Magnetization steps of spins 1/2 on a 10-site fragment of the face-centred cubic lattice

All 10 sites have spin s = 1/2. H = Σ J Sᵢ·Sⱼ over 14 bonds:
J = 1 on 1–4, 1–5, 2–4, 2–8, 3–5, 3–10, 4–6, 4–8, 4–9, 5–7, 5–9, 5–10, 6–8, 7–10
Bound the lowest energy E(S) of each total spin. With M the total Sᶻ, which M are provably the ground state's in H − hM?

Bounds on E(S) are rounded outwards (lower ones down, upper ones up), and the largest ε is rounded up. Gaps, steps and percentages come from the printed numbers.

The polarized state has E(5) = 14×0.25 = 3.5. A magnon Σ uᵢS⁻ᵢ lowers this by ε if εuᵢ = Σⱼ J sⱼ(uᵢ − uⱼ). Here Σⱼ J sⱼ is 1 on {1,2,3,6,7,9}, 2.5 on {4,5} and 1.5 on {8,10}, which leads to ε(ε − 1)³(ε − 2)²(ε² − 3ε + 1/2)(ε² − 4ε + 5/2) = 0. The largest ε is the top root of ε² − 4ε + 5/2, just under 3.2248. Magnons are bosons whose hard cores and SᶻSᶻ repulsion (J > 0) only raise the energy, so E(5 − k) ≥ 3.5 − 3.2248k, and ε is the saturation field.

For S = 3, split H − (165/82)M into solvable pieces, whose minima add up to a lower bound. S(A) sums the spins on the sites A, and a ⊗ b → c gives the sizes of two spins and of their sum. M′ is a piece's own M:
  (6/41) S₂·S₈ − (6/41)M′ is least at 1/2 ⊗ 1/2 → 0: (6/41)×(−3/4) − (6/41)×0 = −9/82; likewise S₃·S₁₀, S₆·S₈ and S₇·S₁₀
  (3/82) S₄·S(1,2,6) − (3/41)M′ is least at 1/2 ⊗ 3/2 → 1: (3/82)×(−5/4) − (3/41)×1 = −39/328; likewise S₄·S(2,6,9), S₅·S(1,3,7) and S₅·S(3,7,9)
  (9/41) S₄·S(1,2,9) − (18/41)M′ is least at 1/2 ⊗ 3/2 → 1: (9/41)×(−5/4) − (18/41)×1 = −117/164; likewise S₄·S(1,6,9), S₅·S(1,3,9) and S₅·S(1,7,9)
  (17/41) S₄·S(1,2,6,8,9) is least at 1/2 ⊗ 5/2 → 2: (17/41)×(−7/4) = −119/164; likewise S₅·S(1,3,7,9,10)
  (23/41) S₈·S(2,6) − (69/82)M′ is least at 1/2 ⊗ 1 → 1/2: (23/41)×(−1) − (69/82)×(1/2) = −161/164; likewise S₁₀·S(3,7)
  (6/41) S(2,4,8)² − (18/41)M′ is least at spin 1/2: (6/41)×(3/4) − (18/41)×(1/2) = −9/82; likewise S(3,5,10)², S(4,6,8)² and S(5,7,10)²
  (9/82) S(1,9)·S(4,5) − (9/82)M′ is least at 1 ⊗ 1 → 0: (9/82)×(−2) − (9/82)×0 = −9/41
Bonds in several pieces get their full J: 17/41 + 2×9/41 + 9/82 + 3/82 = 1 on 1–4; 17/41 + 12/41 + 9/41 + 2×3/82 = 1 on 2–4; 23/41 + 12/41 + 6/41 = 1 on 2–8; 17/41 + 2×12/41 = 1 on 4–8 (and bonds equivalent by symmetry). The pieces' fields total 4×18/41 + 9/82 + 2×3/41 = 165/82 on 1, 4, 5, 9; 69/82 + 2×18/41 + 6/41 + 2×3/41 = 165/82 on 2, 3, 6, 7; 69/82 + 2×18/41 + 2×6/41 = 165/82 on 8, 10. Subtract the squares' s(s+1) terms, 54/41. The sum is −4×9/82 − 4×39/328 − 4×117/164 − 2×119/164 − 2×161/164 − 4×9/82 − 9/41 − 54/41 = −751/82, so at M = S, E(S) ≥ −751/82 + (165/82)S.

A moment bound minimizes ⟨H⟩ requiring only ⟨O†O⟩ ≥ 0 for spin polynomials O of a given degree (at degree 3, scalars and vectors on connected sites), and that S² acts as S(S+1) in the moments used. From degree 2 it also uses two facts about a sector's lowest state: ⟨[H, Sᵢ·Sⱼ×Sₖ]⟩ = 0, and ⟨[O, [H, O]]⟩ ≥ 0 for O = Σ c Sᵢ·Sⱼ. At S = 3 the sizes are 14 (<0.1 s), 123 (0.1 s) and 257 (0.2 s) moments. Certified bounds on E(S), with the pieces retuned for each S:
S | multiplets | magnons ≥ | pieces ≥ | degree 1 ≥ | degree 2 ≥ | degree 3 ≥ | trial ≤
4 | 9 | 0.275 | 0.066 | −5.623 | 0.275 | 0.275 | 0.276
3 | 35 | −2.950 | −3.122 | −6.751 | −2.467 | −2.466 | −2.465
2 | 75 | −6.175 | −4.383 | −7.372 | −3.526 | −3.465 | −3.448
1 | 90 | −9.400 | −5.000 | −7.295 | −4.453 | −4.452 | −4.451
0 | 42 | −12.624 | −5.000 | −6.247 | −4.121 | −4.119 | −4.118

Relative to the spectrum's width, about 3.5 + 4.451 = 7.951, the worst gaps to the trial energies are 107% for magnons (at S = 0), 12% for pieces (at S = 2), 74% for degree 1 (at S = 4), 0.98% for degree 2 (at S = 2) and 0.21% for degree 3 (at S = 2).

M = S is lowest wherever its trial energy − hS is below the lower bound − hS′ of every other spin S′. That proves these steps below saturation:
  M = 1 between h = 0 and −3.465 + 4.451 = 0.986
  M = 3 between h = −2.465 + 3.465 = 1 and 0.275 + 2.465 = 2.74
  M = 4 between h = 0.276 + 2.466 = 2.742 and 3.5 − 0.276 = 3.224
The widest of these, at 3/5 of the full M, spans 54% of the saturation field. With the upper and lower bounds swapped, the same test shows that S = 0 is never lowest at any h ≥ 0. The table leaves M = 2 undecided.